Using the spin of an open shell in a 2-RDM bound: 9 electrons in 6 orbitals of the radical C#CO[NH] with its C2–O–N–H6 dihedral at 150°

The radical C₂H₂NO (SMILES C#CO[NH], with its heavy atoms numbered from the left), turned about its O–N bond so that the dihedral C2–O–N–H6 is 150° (from 180°). Bond lengths in Å: O–N 1.36. We keep 9 electrons in 6 atom-centred combinations of ROHF/cc-pVDZ orbitals of the doublet, and freeze the other 20. They are 1 = sp(O→N), 2 = sp(N→O), 3 = sp(O), 4 = sp(N), 5 = p(O), 6 = p(N).

H = Σ h_pq E_pq + ½ Σ (pq|rs)(E_pq E_rs − δ_qr E_ps), where E_pq = a_p†a_q + b_p†b_q, and a and b annihilate up and down electrons. Our bounds are for this finite model, defined by these rounded integrals, with h_pq = h_qp, (pq|rs) = (qp|rs) = (rs|pq) and all others zero. Repulsion integrals under 5 were replaced by their mean field. All energies are in millihartree.
h11 = −5524, h22 = −4656, h33 = −5077, h44 = −4215, h55 = −4845, h66 = −4092, h12 = −486, h13 = −332, h14 = 9, h15 = 1, h16 = 15, h23 = −59, h24 = −357, h25 = 11, h26 = 21, h34 = 80, h35 = −20, h36 = 53, h45 = 39, h46 = 9, h56 = −101
(11|11) = 1029, (11|22) = 544, (11|33) = 740, (11|44) = 378, (11|55) = 762, (11|66) = 410, (22|22) = 879, (22|33) = 390, (22|44) = 660, (22|55) = 410, (22|66) = 683, (33|33) = 897, (33|44) = 290, (33|55) = 708, (33|66) = 321, (44|44) = 787, (44|55) = 310, (44|66) = 640, (55|55) = 761, (55|66) = 336, (66|66) = 699
(12|12) = 17, (13|13) = 66, (14|14) = 6, (15|15) = 67, (23|23) = 7, (24|24) = 71, (26|26) = 54, (35|35) = 84, (46|46) = 91
(11|12) = 16, (11|13) = 62, (11|14) = −41, (11|24) = 57, (11|34) = −9, (11|56) = 6, (22|12) = 21, (22|13) = 41, (22|14) = 8, (22|23) = −37, (22|24) = 57, (22|34) = −14, (22|45) = −6, (22|56) = 9, (33|12) = −13, (33|13) = 17, (33|14) = −35, (33|15) = −5, (33|23) = 26, (33|24) = 32, (33|26) = −8, (44|12) = −11, (44|13) = 21, (44|14) = 22, (44|23) = −32, (44|25) = −7, (44|34) = −6, (55|13) = 19, (55|14) = −31, (55|23) = 13, (55|24) = 40, (55|35) = 6, (66|13) = 30, (66|14) = 12, (66|23) = −27, (66|24) = 16, (66|34) = −9, (66|46) = −5
(12|13) = 7, (12|24) = 14, (13|23) = −8, (13|26) = −5, (13|34) = −7, (14|24) = −10, (15|16) = 5, (15|26) = 12, (15|35) = 34, (15|46) = 8, (23|24) = −5, (24|34) = −7, (24|56) = 5, (25|26) = 6, (25|35) = 6, (25|46) = 7, (26|35) = 6, (26|46) = 30, (35|46) = 5

How cheaply can we narrow the window on the energy E of the lowest doublet, and how much comes from its spin alone? The variational 2-RDM (two-electron reduced density matrix) lower bound, or bootstrap, is a semidefinite program. Its unknowns are the one- and two-body moments (expectation values), and it minimizes ⟨H⟩ under conditions that the true state meets. The moments that it finds, the minimizer, need not be those of any state. They can be taken real, and averaged over spin rotations. For an open shell, averaging over rotations makes the program smaller but the bound weaker. We start with the sum rules ⟨N⟩ = 9, ⟨E_pq N⟩ = 9⟨E_pq⟩ and ⟨S²⟩ = ¾, and with ⟨O†O⟩ ≥ 0 for every O that removes two electrons (the P condition), adds two (Q) or moves one (G). Our plan from the start is to take the state with Sz = S in place of the average over rotations. In the first step we compare that with some cheap conditions, and then we set a target for the gap. At each later step we try further conditions, going on to larger ones, up to a limit, if none gains much. We shortlist them by their results, and from that list keep the cheapest that meets the target, or else the cheapest that gains at least half as much as the best.

For orbital 1, say, α1 = a1†a1, β1 = b1†b1, α1′ = 1 − α1, n1 = E11, m1 = 2 − n1, q1 = n1 − 1, S1 is its spin, and s1 projects on single occupation. A configuration lists the number of electrons in each orbital. The upper bound comes from a trial state, here the lowest doublet eigenvector, at −25320.538. Its main configurations, with their weights rounded down, are 112221 52.1%, 202221 27.1%, 022221 10.6%, 202212 4.4%, 112212 3.6%, 201222 0.50%. Numbers are computed in floating point unless they are called proved. Proved bounds are rounded outwards. Unproved energies and gains can be off by 1 in their last digit, as we round them so that they add up. Working uses the printed numbers, an expectation value given without working uses the unrounded moments, and a 0 may be a small number rounded.

Step 1. P, Q and G give −25322.709, which leaves a gap of 2.171. We show a few of the moments, rounded, in units of 10⁻⁴. We mostly pick ones that differ a lot from the trial state's, or that a test below depends on.
moment | meaning | trial state | minimizer
m4 | holes in sp(N) | 49 | 74
m4q6 | holes in sp(N) times excess electrons in p(N) | 13 | 52
S1·S6 | spin correlation of sp(O→N) and p(N) | −187 | −360
S2·S5 | spin correlation of sp(N→O) and p(O) | −5 | −16
S2·S6 | spin correlation of sp(N→O) and p(N) | 173 | 349
E24² | a pair from sp(N) to sp(N→O) | −391 | −499
E62² | a pair from sp(N→O) to p(N) | −31 | −74
Against the trial state, the minimizer changes the terms of H that move no electrons by −2.68. Among the others, it saves most on moving a pair from sp(N) to sp(N→O) (−0.77), then a pair from sp(N→O) to p(N) (−0.23).

Erdahl's T1 condition is ⟨O†O + OO†⟩ ≥ 0 for any sum O of products of three annihilators. The three-body terms cancel. T2 is like T1, but for products of a creator followed by two annihilators. Braces limit O to some orbitals. Three sets in braces give the orbitals for each of O's three factors. Doublet or quartet limits O to that spin.
A condition's cost is its number of Lagrange multipliers: one for an equation or inequality, and r(r + 1)/2 for each spin block with r rows, which makes 2034 for P, Q and G. Its least eigenvalue is that of its matrix at the current minimizer, in the moments' units, with a row for each distinct product of operators. Its gain is the rise in the bound when we add it and solve again.
Instead of averaging over rotations, we can take the member |ψ⟩ of the multiplet with Sz = S. Its up and down moments are then separate unknowns, the sum rules say that N↑ − 5, N↓ − 4 and S₊ = Σ a_p†b_p annihilate it, and each block has one change in Sz instead of one spin.
To search for good orbitals for a type of condition, we estimate the gains of many choices, solve with up to three of the most promising, and list the best. Other candidates may just take the orbitals of a numbered test. In all we solve with 12 conditions, and list 5.
condition | cost | least eigenvalue | gain
quartet T2 on {1,2,4,6} | 300 | −13 | 0.306
doublet T2 on {1,2,4}†{6}{1,2,3,4} | 300 | −33 | 0.647
T2 on {1,2,4}†{6}{1,2,3,4} | 378 | −33 | 0.647
T1 on {1,2,3,4,6} | 875 | −17 | 0.256
P, Q and G for Sz = S | 5772 | – | 1.848
Taking Sz = S gains most in this table, but we put a low cap on the others' cost. Adding all of T1 instead would gain 0.570 at a cost of 2695. As planned, we take Sz = S from now on, and the gap falls to 0.323. We set a target of 0.04.

Step 2. The unit is now 10⁻⁵.
moment | meaning | trial state | minimizer
α2 − β2 | spin density of sp(N→O) | 2435 | 2622
α6 − β6 | spin density of p(N) | 90126 | 89957
S1·S6 | spin correlation of sp(O→N) and p(N) | −1871 | −1997
S2·S6 | spin correlation of sp(N→O) and p(N) | 1735 | 1853
E65 | an electron from p(O) to p(N) | 26777 | 26859

To find the numbered tests, we scan thousands of simple inequalities and equations at the minimizer, and pick a few that it breaks, favouring short ones with a large estimated gain.

(1) X = β1 + β2 − α6 takes integer values, so X(X − 1) ≥ 0.
⟨½X(X − 1)⟩ = ⟨α6 + β1β2 − β1α6 − β2α6⟩ = 99848 + 294 − 61842 − 38331 = −31, which is impossible. The trial state gives 7.6.

(2) In a doublet, the spins of sp(O→N) and sp(N→O) are correlated equally along every axis, since 3 S1z S2z − S1·S2 has spin 2, which can't couple ½ to ½.
⟨3 S1z S2z − S1·S2⟩ = ⟨½ α1α2 − ½ β1α2 − ½ α1β2 + a1†b2†b1a2 + ½ β1β2⟩ = ½(500) − ½(29718) − ½(27244) + 28062 + ½(294) = −22, which is impossible.

We can ask that a few orbitals have a positive reduced density matrix, with only the electron numbers and spins that the other orbitals can complete. Its higher moments are new unknowns, shared with any other condition on those orbitals. Spin-resolved P, Q and G count only the part of O|ψ⟩ whose spin equals its Sz = M ≥ 0. With O′ = [S₊, O] and O″ = [S₊, O′], its squared norm is ⟨O†O⟩ − ⟨O′†O′⟩/(2M + 2) + ⟨O″†O″⟩/(2(2M + 2)(2M + 3)). The quadrupole sum rules say that all two-body operators of spin 2 have zero expectation in a doublet. The Brillouin conditions are ⟨[H, E_pq]⟩ = 0, which holds in any eigenstate.
We solve with 13 conditions, and list 10.
condition | cost | least eigenvalue | gain
Brillouin conditions | 15 | – | 0.000
(1) for every choice of orbitals | 60 | – | 0.045
density matrix of {1,2,6} | 100 | – | 0.079
quadrupole sum rules | 120 | – | 0.145
T2 on {6}†{1,5}{2,6} | 176 | −34 | 0.057
density matrices of {1,2,4}, {1,2,6} and {1,5,6} | 300 | – | 0.125
T1 on {1,2,3,4} | 620 | −24 | 0.017
spin-resolved P | 786 | 7.9 | 0.000
spin-resolved Q | 786 | 0 | 0.000
spin-resolved G | 3294 | −61 | 0.147
Nothing comes from the Brillouin conditions, since P, Q and G are the same in any orbitals, so that no rotation of the minimizer can lower its energy. We keep the density matrix of {1,2,6}, and the gap falls to 0.244.

Step 3. The unit is now 10⁻⁶.
moment | meaning | trial state | minimizer
q6 | excess electrons in p(N) | 95935 | 97628
α5 − β5 | spin density of p(O) | 85799 | 86843
α6 − β6 | spin density of p(N) | 901257 | 899489
S5·S6 | spin correlation of p(O) and p(N) | −37 | −123
E65 | an electron from p(O) to p(N) | 267773 | 268691

(3) X = α5′ + β6 − β5′ takes integer values, so X(X − 1) ≥ 0.
⟨½X(X − 1)⟩ = ⟨β5′ − α5′β5′ + α5′β6 − β5′β6⟩ = 87168 − 202 + 46 − 87073 = −61, which is impossible. The trial state gives 106. Mixing in 61/167 ≈ 37% of the trial state would repair it, so alone it can close at most that much of the gap.

(4) In a doublet, the spins of sp(O→N) and p(N) are correlated equally along every axis, since S1·S6 − 3 S1z S6z has spin 2, which can't couple ½ to ½.
⟨S1·S6 − 3 S1z S6z⟩ = ⟨−½ α1α6 + ½ β1α6 + ½ α1β6 − a1†b6†b1a6 − ½ β1β6⟩ = −½(594398) + ½(617624) + ½(74231) − 12632 − ½(72513) = −160, which is impossible.

We solve with 13 conditions, and list 10.
condition | cost | least eigenvalue | gain
(3) alone | 1 | – | 0.001
Brillouin conditions | 15 | – | 0.000
density matrix of {1,5,6} | 100 | – | 0.015
quadrupole sum rules | 120 | – | 0.074
density matrices of {1,5,6}, {2,5,6} and {4,5,6} | 300 | – | 0.016
T1 on {1,2,3,4} | 620 | 95 | 0.000
spin-resolved Q | 786 | 0 | 0.000
spin-resolved P | 786 | 26 | 0.000
T2 on {1,2,4}†{6}{1,2,4} | 846 | −269 | 0.028
spin-resolved G | 3294 | −338 | 0.074
The last addition has cut the gain of T1 on {1,2,3,4} from 0.017 to 0.000. We keep the quadrupole sum rules, and the gap falls to 0.170.

Step 4. The unit is now 10⁻⁵.
moment | meaning | trial state | minimizer
q6 | excess electrons in p(N) | 9593 | 9696
s6 | p(N) singly occupied | 90362 | 90260
α5 − β5 | spin density of p(O) | 8580 | 8666
α6 − β6 | spin density of p(N) | 90126 | 90021
E65 | an electron from p(O) to p(N) | 26777 | 26862
Against the trial state, the minimizer changes the terms of H that move no electrons by −0.066. Among the others, it saves most on moving an electron from p(O) to p(N) (−0.158), then an electron from sp(N) to sp(N→O) (−0.101).

T2′ extends T2 by letting each of its two squares add its own single annihilators, on any of the same orbitals, to O.
We solve with 22 conditions, and list 12. From a long list like this one we also drop some at random, but never the best of all.
condition | cost | least eigenvalue | gain
density matrix of {1,2,4} | 100 | – | 0.007
density matrices of {1,2,3}, {1,2,4} and {1,2,5} | 300 | – | 0.010
T1 on {1,2,3,4} | 620 | 21 | 0.000
T2 on {1,2}†{1,2}{5,6} | 672 | −1.9 | 0.000
spin-resolved Q | 786 | 0 | 0.000
spin-resolved P | 786 | 13 | 0.000
T2′ on {1,2,3} | 1896 | 0.17 | 0.000
T2 on {1,2}†{1,2}{2,4,5,6} | 2190 | −6.5 | 0.008
spin-resolved G | 3294 | −3.5 | 0.023
T2 on {1,2,5}†{1,2}{2,4,5,6} | 4884 | −9.9 | 0.018
all of T1 | 8610 | −31 | 0.091
T2 on {1,2,3,4,5,6}†{5,6}{1,2,4} | 13104 | −18 | 0.093
We keep all of T1, and the gap falls to 0.079.

Step 5.
moment | meaning | trial state | minimizer
m4q6 | holes in sp(N) times excess electrons in p(N) | 128 | 149
α5 − β5 | spin density of p(O) | 8580 | 8594
α6 − β6 | spin density of p(N) | 90126 | 90091
S3·S6 | spin correlation of sp(O) and p(N) | 0 | −4
E24² | a pair from sp(N) to sp(N→O) | −3910 | −3976

condition | cost | least eigenvalue | gain
Brillouin conditions | 15 | – | 0.000
density matrices of {1,2,3}, {1,2,4}, {1,2,5} and {1,3,4} | 400 | – | 0.002
spin-resolved P | 786 | 15 | 0.000
spin-resolved Q | 786 | 0 | 0.000
spin-resolved G | 3294 | −1.7 | 0.008
T2 on {1,2,3,4,5,6}†{5,6}{1,2,4} | 13104 | −8.7 | 0.037
We keep T2 on {1,2,3,4,5,6}†{5,6}{1,2,4}, and the gap falls to 0.042.

Step 6.
moment | meaning | trial state | minimizer
m4 | holes in sp(N) | 488 | 507
m4q6 | holes in sp(N) times excess electrons in p(N) | 128 | 147
α4 − β4 | spin density of sp(N) | 51 | 67
α6 − β6 | spin density of p(N) | 90126 | 90092
E23 | an electron from sp(O) to sp(N→O) | 1708 | 1717

We solve with 6 conditions, and list 5.
condition | cost | least eigenvalue | gain
density matrix of {1,2,4} | 100 | – | 0.000
spin-resolved Q | 786 | 0 | 0.000
spin-resolved P | 786 | 14 | 0.000
spin-resolved G | 3294 | −1.5 | 0.006
T2 on {2,3,5,6}†{1,3,6}{2,5,6} | 11156 | −1.2 | 0.002
We keep spin-resolved G, and the gap falls to 0.036.

That meets the target. All three spin-resolved conditions and the quadrupole sum rules, in place of our additions, would leave 0.151. Leaving out each addition in turn would lose 0.000, 0.020, 0.019, 0.035 and 0.006. So the density matrix of {1,2,6}, the costliest that the target can spare, could now be dropped, which would save 100 and leave a gap of 0.036. For comparison, P, Q and G for Sz = S would leave 0.135 with all of T1 at a cost of 8610, or 0.000 with all of T2′ at a cost of 109632.

For the conditions that we kept, the Lagrange multipliers write H as a constant plus terms with nonnegative expectation values (a sum-of-squares certificate, too long to print). Rounding them and the trial state, checking in exact arithmetic and rounding the result outwards proves −25320.575 ≤ E ≤ −25320.538.
Evaluating the certificate in the trial state shows where the remaining gap is, rounded so as to add up: 0.002 in Q, 0.001 in G, 0.008 in all of T1, 0.004 in T2 on {1,2,3,4,5,6}†{5,6}{1,2,4} and 0.021 in spin-resolved G. The other conditions have under 0.001 each.